Quantum bond vibrations in an acyclic C₁₁H₁₃⁻ skeleton

In a Su–Schrieffer–Heeger model without Coulomb terms, 12 π electrons in all, each of spin ½, move on 11 carbon atoms, bonded along 1–2–3–4–5–6–7–8–9, 3–11, 4–10. The one-electron matrix h has −t on each of the 10 bonds, and each t is the coordinate of its own untruncated oscillator, with the potential (t − 1)²/κ and the quantum ω. In units of an unstrained bond's hopping, κ = 0.5 and ω = 0.1. Enclose the ground energy E, counted from the free oscillators' zero-point energy.

Bounds are rounded outwards (lower ones down, upper ones up), and both terms of a bond's energy are rounded so as to lower it. The tables' gaps come from the printed numbers.

At t = 1, det(x + h) = x(x¹⁰ − 10x⁸ + 34x⁶ − 47x⁴ + 25x² − 4). The occupied Hückel levels are −2.122, −1.710, −1.274, −0.818, −0.529, 0, which give −12.906. A Lewis structure that doubles 1–2, 3–11, 4–10, 6–7, 8–9, at t = 1.5, gives E ≤ −5·2.5 = −12.5.

At any geometry the electrons' energy is at least −tr|X| + μ, with X = h − μ, and tr|X| ≤ tr(A + XA⁻¹X)/2 for every matrix A > 0. That is quadratic in the t's, so H lies above a set of softened harmonic oscillators. For μ = 0 and a diagonal A, each atom adds −A/2. A bond gains −ct², with c the mean of 1/A on its two atoms, and its ground energy is −c/(1 − κc) + (ω/2)(√(1 − κc) − 1).
A = 1.9, as in McClelland's bound, gives E ≥ −11·0.95 − 10(0.7143 + 0.0071) = −17.664. Better, take A = 1.4 on the four atoms with one bond, 1.9 on the five atoms with two bonds and 2.3 on the two atoms with three bonds:
two bonds of type 1–2: c = 165/266, 1 − κc = 367/532, energy −0.8992 − 0.0085
two bonds of type 1–3: c = 185/322, 1 − κc = 459/644, energy −0.8062 − 0.0078
three bonds of type 2–2: c = 10/19, 1 − κc = 14/19, energy −0.7143 − 0.0071
two bonds of type 2–3: c = 210/437, 1 − κc = 332/437, energy −0.6326 − 0.0065
one bond of type 3–3: c = 10/23, 1 − κc = 18/23, energy −0.5556 − 0.0058
So E ≥ −(4·1.4 + 5·1.9 + 2·2.3)/2 − 2·0.9077 − 2·0.814 − 3·0.7214 − 2·0.6391 − 1·0.5614 = −17.2972.

From above, relaxing the bonds to t = 1 + κp, with p the bond order, moves the levels to −2.71, −2.26, −1.74, −1.18, −0.84, 0, at an elastic cost of 2.289. From the unrounded levels, that determinant gives E ≤ −15.169, and mixing in states with one phonon and one electron–hole pair gives E ≤ −15.193 (20 ms). The unrounded levels' HOMO–LUMO gap goes from 0.529 to 0.836. The tables give upper minus lower bound relative to the upper bound's gain over Hückel, here 2.287. The choice A = |X|, with μ at the Fermi level, makes the inequality exact at one geometry. At the relaxed one its diagonal is 1.37, 1.79, 2.05, 2.08, 1.61, 1.77, 1.63, 1.84, 1.29, 1.20, 1.26. The first two rows are worked above, and each later bound is a separate certificate with a full matrix A.
A | E ≥ | gap
a number | −17.664 | 108%
by number of bonds | −17.2972 | 92%
|X| with every t ≈ 1.32 | −15.539 | 15%
|X| at the relaxed geometry | −15.297 | 4.5%
optimized (30 ms) | −15.294 | 4.4%

At the relaxed geometry the comparison potential touches the true one and is convex, so for classical nuclei that geometry is the global minimum (to 10⁻⁶ in energy). The optimized A leaves frequencies of 0.62, 0.65, 0.67, 0.68, 0.74, 0.79, 0.82, 0.85, 0.86, 0.88 times ω. Against the determinant it loses 0.125, 2.1% of that in the potential's minimum and 97.9% in zero-point energy, while the phonon admixture gains 0.024. Uncertified:
bonds | Hückel p | relaxed t | mean t in the lower bound
1–2 | 0.91 | 1.47 | 1.46
2–3 | 0.41 | 1.18 | 1.18
3–4 | 0.37 | 1.16 | 1.16
3–11 | 0.83 | 1.44 | 1.43
4–5 | 0.51 | 1.24 | 1.24
4–10 | 0.76 | 1.40 | 1.39
5–6 | 0.66 | 1.34 | 1.33
6–7 | 0.65 | 1.33 | 1.32
7–8 | 0.55 | 1.26 | 1.26
8–9 | 0.81 | 1.42 | 1.42

one change | range of relaxed t | E ≥, relaxed A | E ≥, optimized A | E ≤ | gap
ω = 0.03 | as above | −15.208 | −15.208 | −15.176 | 1.4%
ω = 0.3 | as above | −15.552 | −15.530 | −15.235 | 13%
ω = 0.5 | as above | −15.806 | −15.752 | −15.271 | 20%
ω = 1 | as above | −16.443 | −16.269 | −15.340 | 38%
κ = 0.1 | 1.04 to 1.09 | −13.384 | −13.384 | −13.360 | 5.3%
κ = 0.2 | 1.07 to 1.18 | −13.862 | −13.861 | −13.816 | 4.9%
κ = 0.3 | 1.10 to 1.28 | −14.340 | −14.339 | −14.273 | 4.8%
κ = 1.2 | 1.33 to 2.15 | unstable | −18.663 | −18.457 | 3.7%
κ = 1.5 | 1.38 to 2.44 | unstable | −20.127 | −19.873 | 3.6%